Gap of a frustration-free condensate with 3 modes

N bosons with annihilators a, b, c have the Hamiltonian H/N, where H = B₁†B₁ + B₂†B₂ + B₃†B₃ + B₄†B₄ + B₅†B₅ and
B₁ = 2a² − ab
B₂ = ab − 2ac
B₃ = 2ab − b²
B₄ = ab − 2c²
B₅ = ac − c²
Bound the least nonzero level Δ as N → ∞.

All bounds are rounded outwards (lower ones down, upper ones up). The percentage width comes from the printed bounds.

H is a sum of positive terms hᵢⱼ, one for each pair of particles. On monomials in the creation operators it acts by differentiation, and is an integer matrix. Two particles: H = [[8,−2,0,0,0], [−4,7,−2,−4,−4], [0,−2,5,0,−2], [0,−2,0,2,0], [0,−2,−1,0,10]] on a²,ab,ac,b²,c²; and H = 0 on any other pair. So a pair term has norm at most 12.601.

Upper bounds. A condensate φ on which every B vanishes has zero energy. Move one boson to an eigenvector of the weighted sum of ∇B∇Bᵀ/|φ|². That state is an eigenstate of H/N up to an error of order 1/√N, so each nonzero eigenvalue x is at least Δ. For example, by amplitudes a:b:c,
1:2:1 has [[25,−8,−9], [−8,7,−6], [−9,−6,21]]/6, x(6x² − 53x + 111) = 0, so Δ ≤ (53 − √145)/12 ≤ 3.4133.

Lower bounds. H² sums products of pair terms that coincide (≥ 0), share one particle (T) or are disjoint (R ≥ 0). If T + tR ≥ κH for n particles and some fixed t, averaging over the n-subsets of N particles gives T + tR(n − 3)/(N − 3) ≥ κH(N − 2)/(n − 2). For large N the left side is at most H², so Δ ≥ κ/(n − 2). For n = 3, κ is the least generalized eigenvalue away from the zero mode. On the class of connected states on which H acts:
a³,a²b,a²c,ab²,abc,ac²,b³,b²c,bc²,c³: H = [[24,−4,0,0,0,0,0,0,0,0], [−12,22,−4,−8,0,−4,0,0,0,0], [0,−4,18,0,−2,−2,0,0,0,0], [0,−8,0,16,−2,0,−12,0,−4,0], [0,0,−4,−4,12,−4,0,−4,−2,−12], [0,−4,−2,0,−2,20,0,0,0,−6], [0,0,0,−4,0,0,6,0,0,0], [0,0,0,0,−2,0,0,2,0,0], [0,0,0,−4,−1,0,0,0,10,0], [0,0,0,0,−2,−2,0,0,0,30]], T = [[408,−124,8,24,0,8,0,0,0,0], [−372,402,−112,−208,28,−96,72,0,24,24], [24,−112,218,32,−26,−38,0,0,4,12], [72,−208,32,226,−32,32,−156,8,−36,24], [0,56,−52,−64,94,−56,24,−20,−6,−288], [24,−96,−38,32,−28,268,0,0,4,−210], [0,24,0,−52,4,0,48,0,8,0], [0,0,0,8,−10,0,0,0,4,0], [0,24,4,−36,−3,4,24,4,8,12], [0,8,4,8,−48,−70,0,0,4,606]], κ = −3.838
That proves nothing.

Lower bounds on Δ as n grows. Knabe's version uses only the n-particle gap ε and the pair term's norm, and the other columns are κ/(n − 2):
n | largest matrix | gap ε of H ≥ | Knabe (ε − 12.601)/(n − 2) | t = 0 | t = 1 | t = 100 | seconds
3 | 10 | 1.525 | none | fails (≈ −3.8) | fails (≈ −3.8) | fails (≈ −3.8) | 0.01
4 | 15 | 3.524 | none | fails (≈ −1.5) | fails (≈ −0.69) | 2.79 | 0.02
5 | 21 | 6.052 | none | fails (≈ −0.54) | 0.455 | 3.387 | 0.02
7 | 36 | 12.74 | 0.0278 | 0.257 | 1.61 | 3.4033 | 0.03
10 | 66 | 26.07 | 1.68 | 0.666 | 2.54 | 3.4080 | 0.04
15 | 136 | 45.49 | 2.52 | 0.906 | 3.03 | 3.4102 | 0.1
25 | 351 | 80.1 | 2.93 | 1.06 | 3.24 | 3.4115 | 0.7

So 3.4115 ≤ Δ ≤ 3.4133, a width of 0.053% of the upper bound. A worst state (uncertified) at n = 25, t = 100 has mean composition 17:65:18%, against 17:67:17% (100% in all before rounding) for the best condensate above.